Stretching zero-point energy of O₃

Consider the 2 bonds of O₃, leaving out all other motion: 1 and 2 are O–O (1.254 Å, a = 2.54 Å⁻¹). With Δrᵢ a bond's extension and aᵢ its Morse parameter, let xᵢ = aᵢΔrᵢ ∈ ℝ, pᵢ = −i∂/∂xᵢ and yᵢ = 1 − exp(−xᵢ). Wilson's kinetic matrix and B3LYP/def2-TZVPP force constants, rounded and without couplings under 0.4%, give symmetric matrices g and f. In cm⁻¹, H = p·gp + y·fy, with

p·gp = 13.6(p₁² + p₂²) − 6.4p₁p₂,
y·fy = 29300(y₁² + y₂²) + 15000y₁y₂.

Bound its lowest eigenvalue E. All claims are about this model, not about experiment.

Bounds, including any figure marked "at least" or "at most", are rounded outwards (lower ones down, upper ones up); within lower bounds, ε and d·η/2 are rounded up, and the bonds' energies down, while the full N is shrunk slightly. The percentages below come from the printed numbers.

Uncoupled, each bond would be a Morse oscillator with energy √(gᵢᵢfᵢᵢ) − gᵢᵢ/4, in all 2·627.853 = 1255.706. Since |2gᵢⱼpᵢpⱼ| ≤ ε(gᵢᵢpᵢ² + gⱼⱼpⱼ²) for ε = |gᵢⱼ|/√(gᵢᵢgⱼⱼ), and likewise for f, paying for the cross terms leaves the shares (0.764, 0.764) of the gᵢᵢ and (0.744, 0.744) of the fᵢᵢ. So E ≥ 2·473.32 = 946.64, and with one quantum in bond 1 the next level is at least 1877.7.

Completing a square with any vector field F(x) gives p·gp ≥ div F − F·g⁻¹F. Take F = N(y − η) for a matrix N with diagonal d, so that div F = Σdᵢ(1 − yᵢ), and put η = f⁻¹d/2. What remains is a quadratic form, and

E ≥ tr N − d·η/2 whenever f − Nᵀg⁻¹N ⪰ 0.

For N = diag(605.1, 605.1) that matrix has the pivots 800, 11.2, and E ≥ 1210.2 − 4.98. The choice N = √(gf) makes the matrix vanish. Its trace is half the sum of the harmonic frequencies 1210.4, 1237.3, which before their rounding is at least 1223.82. It has d = (611.91, 611.91) and η = (0.00831, 0.00831), whose unrounded values give d·η/2 ≤ 5.09. A rounded version that passes the test exactly is N = [611.9, 6.73; 6.73, 611.9], which gives 1218.71.

From above, take the product of exp(−bᵢ(1 − mᵢ)xᵢ + bᵢyᵢ), with b = (46.42, 46.42) and means ⟨y⟩ = m = (0.00858, 0.00858). Its energy is 625.90 (kinetic) + 625.78 (variances) + 5.42 (m·fm). Ritz's method multiplies it by polynomials in y. Each distance below is to the best opposite bound, 1218.9142 or 1218.9156, relative to the anharmonic correction 5.09.

method | bound | distance | time
N diagonal | ≥ 1205.22 | 269% | 20 ms
N full (4 entries) | ≥ 1218.73 | 3.6% | 2 ms
degree 0 (1 function) | ≤ 1257.1 | 750% | 10 ms
degree 2 (6 functions) | ≤ 1220.4 | 29% | 10 ms
degree 4 (15 functions) | ≤ 1218.985 | 1.4% | 10 ms
degree 6 (28 functions) | ≤ 1218.9182 | 0.079% | 10 ms
degree 8 (45 functions) | ≤ 1218.9156 | 0.028% | 10 ms

Temple's inequality, with the variance 0.8388 at degree 8 and the next level's bound 1877.7, gives E ≥ 1218.9142. That beats the full N. So 1218.9142 ≤ E ≤ 1218.9156 for O₃, and the uncoupled value is too high by at least 36.

Relative to the diagonal, bonds 1 and 2 are coupled by −0.235 in g and 0.256 in f, and their y's have correlation −0.244 in the Ritz state. Ignoring it costs at most 14 from below (N diagonal) and at most 39 from above (a product).

Gaps and ratios use the printed bounds unless stated. Intermediate decimals and uncertified values are each rounded from full precision. The final lower bound is from Temple's inequality. The rounded N that is printed proves less.